Lehmann's bounds on two ¹A₁ levels of two electrons on charges 1/2, 3/2, 1/2 and 1/2 (centred triangle, R = 2.5 bohr)

Two electrons move in the continuum around fixed point charges: X(2), X(3) and X(4) form an equilateral triangle, at a distance R from X(1) at its centre, where R = 2.5. In atomic units Ĥ = h₁ + h₂ + 1/r₁₂, with h = −∇²/2 − (1/2)/r_X(1) − (3/2)/r_X(2) − (1/2)/r_X(3) − (1/2)/r_X(4). Energies omit the Coulomb energy among the centres, 2·(1/4)/2.5 + (3/4)/2.5 + (1/4)/4.33 + 2·(3/4)/4.33 ≈ 0.904. The point group is C2v, with X(1) at (0, 0, −0.83), X(2) at (0, 0, 1.67), X(3) at (0, 2.17, −2.08) and X(4) at (0, −2.17, −2.08). In the sector ¹A₁ (totally symmetric), the levels are E₀ ≤ E₁ ≤ …, with each multiplet counted once. Enclose the lowest few together.

Energy bounds are rounded outwards (lower ones and ρ down, upper ones up), and certified gaps are rounded up. The height above E₀ and its percentage come from the printed bounds.

The states of h below −0.211 are counted by the eigenvalues above 1 of its Birman–Schwinger kernel. Expanding that in 1540 Sturmians, with a bound on the rest, shows that eigenvalue number 30 is at most 0.977, so there are only 29: 12×a₁ + 7×b₂ + 7×b₁ + 3×a₂. Gaussian orbitals |i⟩ approximate those, and 3×a₁ + 2×b₂ + 2×b₁ more allow for correlation. Bounds on their residuals prove h ≥ Σ eᵢ|i⟩⟨i| − 0.211(1 − P), where P projects on all 36. These are the main ones used below, with their radius about the centre of charge, their mean inverse distance from each kind of centre (which shows where they sit) and their e:

orbital | √⟨r²⟩ | ⟨1/r_X(1)⟩ | ⟨1/r_X(2)⟩ | ⟨1/r_X(3)⟩ | e
1a₁ | 1.93 | 0.43 | 1.48 | 0.24 | −1.5654
2a₁ | 2.31 | 0.73 | 0.43 | 0.41 | −0.9479
3a₁ | 4.0 | 0.36 | 0.37 | 0.28 | −0.5893
4a₁ | 4.0 | 0.31 | 0.39 | 0.28 | −0.5448
5a₁ | 4.6 | 0.33 | 0.28 | 0.25 | −0.4525
6a₁ | 4.9 | 0.26 | 0.23 | 0.23 | −0.4159

Without repulsion a configuration has its bare energy, the sum of its e. A state with an electron outside P is only known to lie above −1.5654 − 0.211 = −1.7764, a ceiling on every bound from these orbitals. Bazley's projection restores part of the repulsion: by Cauchy–Schwarz, 1/r₁₂ is at least the operator that is (Q r₁₂ Q)⁻¹ on a set Q of configurations and 0 elsewhere, so that replacement lowers every level.

Alone in Q, a configuration is lifted by 1/⟨r₁₂⟩, which is less than its true ⟨1/r₁₂⟩, while the others stay at their bare energies. The lowest few are:

sector | configuration | bare | ⟨r₁₂⟩ | bare + 1/⟨r₁₂⟩ | ⟨1/r₁₂⟩
¹A₁ | (1a₁)² | −1.5654 − 1.5654 = −3.1308 | 1.490 | −2.46 | 0.921
¹A₁ | 1a₁ 2a₁ | −1.5654 − 0.9479 = −2.5133 | 3.072 | −2.19 | 0.441
¹A₁ | 1a₁ 3a₁ | −1.5654 − 0.5893 = −2.1547 | 3.775 | −1.89 | 0.380
¹A₁ | 1a₁ 4a₁ | −1.5654 − 0.5448 = −2.1102 | 4.084 | −1.87 | 0.359
¹A₁ | 1a₁ 5a₁ | −1.5654 − 0.4525 = −2.0179 | 4.487 | −1.80 | 0.279
¹A₁ | 1a₁ 6a₁ | −1.5654 − 0.4159 = −1.9813 | 5.047 | −1.78 | 0.235
¹A₁ | (2a₁)² | −0.9479 − 0.9479 = −1.8958 | 2.753 | −1.53 | 0.483

That projection supplies a ρ ≤ Eₙ. Take the lowest n Ritz functions ψ of K correlated Gaussians, with upper bounds λ and residuals r = (Ĥ − λ)ψ. If their matrix of (Ĥ − x)(Ĥ − ρ) has k negative eigenvalues, then at least k levels lie between x and ρ, so Eₙ₋ₖ > x. That is Lehmann's bound. Even with half its kinetic energy, h is certified to stay above −3. So with T the electrons' kinetic energy and any s > 0, Ĥ + c ≥ (T + s)/2 for c = 6 + s/2. Dividing the product by Ĥ + c gives a weighted bound, in which (ρ + c)μ takes the place of ‖r‖² when x is near λ, for a certified μ ≥ 2⟨r|(T + s)⁻¹|r⟩. For comparison, "one by one" estimates the gap from applying that to single functions from the top down, each taking as its ρ the better of the result for the level above and Bazley's bound on it.

¹A₁ has 15·16/2 (a₁⊗a₁) + 9·10/2 (b₂⊗b₂) + 9·10/2 (b₁⊗b₁) + 3·4/2 (a₂⊗a₂) = 216 configurations. With Q made from the lowest orbitals:

orbitals | size of Q | E₀ ≥ | E₁ ≥ | E₂ ≥
1 | 1 | −2.5133 | −2.4597 | −2.1547
2 | 3 | −2.4616 | −2.1552 | −2.1547
3 | 4 | −2.4610 | −2.1548 | −2.1547
4 | 5 | −2.4598 | −2.1547 | −2.1547
6 | 12 | −2.4498 | −2.1505 | −2.0179
9 | 21 | −2.4476 | −2.1491 | −1.9813
13 | 34 | −2.4468 | −2.1486 | −1.8883
29 | 140 | −2.4428 | −2.1464 | −1.8677
32 | 175 | −2.4294 | −2.1398 | −1.8645
36 | 216 | −2.4132 | −2.1349 | −1.8634

Take n = 2, ρ = −1.864, s = 2 and c = 7. In brackets is each Ritz value's gap to its weighted lower bound, with both rounded outwards:

K | λ₀ | λ₁ | seconds
8 | −2.361 (0.455) | −2.088 (0.577) | 0.4
16 | −2.374 (0.093) | −2.108 (0.244) | 1
32 | −2.378 (0.022) | −2.113 (0.051) | 2.8
64 | −2.3792 (0.0029) | −2.1150 (0.0080) | 8.3
128 | −2.37937 (0.00030) | −2.11520 (0.00086) | 27
256 | −2.379388 (0.000042) | −2.11522 (0.00013) | 99

At K = 256, the certified gaps compare with the estimates from the matrix's diagonal alone:

level | ‖r‖²/(ρ − λ) | unweighted gap | μ(ρ + c)/(ρ − λ) | weighted gap | one by one
E₀ | 0.0293/0.515388 ≈ 0.057 | 0.058 | 4.20×10⁻⁶·5.136/0.515388 ≈ 4.2×10⁻⁵ | 0.000042 | 7.8×10⁻⁵
E₁ | 0.0298/0.25122 ≈ 0.12 | 0.12 | 5.95×10⁻⁶·5.136/0.25122 ≈ 0.00012 | 0.00013 | 0.00012

level | leading configurations (uncertified) | best enclosure | height above E₀
E₀ | (1a₁)² 76%, 1a₁ 2a₁ 18% | [−2.379430, −2.379388] | —
E₁ | 1a₁ 2a₁ 65%, 1a₁ 4a₁ 14% | [−2.11535, −2.11522] | [0.264038, 0.264210] (±0.033%)